Diffusion coefficient of a generalized exclusion process with up to 3 particles a site

Each site of an infinite chain holds 0 to 3 particles. Strings of adjacent sites change at these rates:
10 ⇌ 01: 4 both ways
11 ⇌ 02: 1 forward, 2 back
12 ⇌ 03: 12 forward, 3 back
20 ⇌ 11: 2 forward, 1 back
21 ⇌ 12: 2 both ways
22 ⇌ 13: 32 forward, 4 back
30 ⇌ 21: 3 forward, 12 back
31 ⇌ 22: 4 forward, 32 back
32 ⇌ 23: 1 both ways
In equilibrium the sites are independent, and 0, 1, 2, 3 have probabilities 54/79, 18/79, 3/79, 4/79. Particles are conserved, so there is no gap: if nothing else is conserved, hydrodynamics predicts that a wave of small wave number k relaxes at the rate Dk². Bound the Green–Kubo coefficient D.

Bounds are rounded outwards (lower ones down, upper ones up). Percentages come from the printed bounds, and the one after “at least” is rounded down.

The density is 36/79, and the particle number's variance per site is χ = 3918/6241. By the Varadhan–Spohn formula, Dχ is the infimum of ΣPc(d + δG)². The sum is over the forward moves, of probability P, rate c and particle displacement d, and δG is the change in any weighted count G of local patterns. G = 0 gives Dχ ≤ (972/6241)(4) + (324/6241) + (54/6241)(12) + (162/6241)(2) + (54/6241)(2) + (9/6241)(32) + (216/6241)(3) + (72/6241)(4) + (12/6241) = 6528/6241, so D ≤ 1088/653.

Upper bounds. Let N count a pattern, with * for any site. Scaling one count optimally removes b²/A, where b = ΣPc·d·δG and A = ΣPc·δG². For G = N(13) − N(31), the flux Pc splits by (d, δG) as (1, −2): 0.00014418, (1, −1): 0.053315, (1, 0): 0.85027, (1, 1): 0.14066, (1, 2): 0.0015971. The distinct gains from a pattern of up to 2 sites that contains no 0, alone or less its mirror image:
G | b | A | D ≤
N(12) | −0.05301 | 0.2072 | 1.645
N(13) | 0.04512 | 0.1247 | 1.641
N(23) | −0.005695 | 0.02071 | 1.664
N(12) − N(21) | −0.1060 | 0.3141 | 1.610
N(13) − N(31) | 0.09025 | 0.2009 | 1.602
N(23) − N(32) | −0.01139 | 0.04422 | 1.662
Together, N(13) − N(31) and N(12) − N(21) have A = [[7826544/38950081,−1294704/38950081], [−1294704/38950081,12235536/38950081]] and b = (0.09025, −0.1060). The weights −A⁻¹b = (−0.400, 0.295) remove b·A⁻¹b, and give D ≤ 1.559.

Lower bounds. Take other reversible rates a, of either sign, on the same moves, such that forward minus backward rates in a window equal h(window less its last site) − h(window less its first). Then ΣPa·δG = 0 for every G, and Cauchy–Schwarz gives Dχ ≥ (ΣPad)²/Σ(Pa²/c).
With each rule padded to 2 sites, take a = 11 for 10→01, 2 for 11→02, 24 for 12→03, 4 for 20→11, 17 for 21→12, −40 for 22→13, 6 for 30→21, −5 for 31→22, 2 for 32→23. Then h = 11[1] + 4[2] + 6[3], where brackets test a pattern. So Dχ ≥ (14802/6241)²/(45930/6241), and D ≥ 1.217.

Optimizing over all patterns, or all such rates, within a window:
sites | independent choices of a | D ≥ | D ≤ | seconds
2 | 3 | 1.218 | 1.559 | <0.01
3 | 3 | 1.218 | 1.540 | 0.05
4 | 24 | 1.497 | 1.536 | 1
5 | 78 | 1.504 | – | 1

So 1.504 ≤ D ≤ 1.536, a width of 2.1% of the upper bound. The uncorrelated estimate G = 0 is too high by at least 8.4%. With the same rates at other densities (a on 4 sites, G on 3):
density | bound from G = 0 | D ≥ | D ≤
1524/40855 | 3.722 | 3.716 | 3.717
192/1633 | 3.014 | 2.977 | 2.983
16/9 | 1.181 | 0.8203 | 0.9605
348/125 | 1.361 | 1.201 | 1.217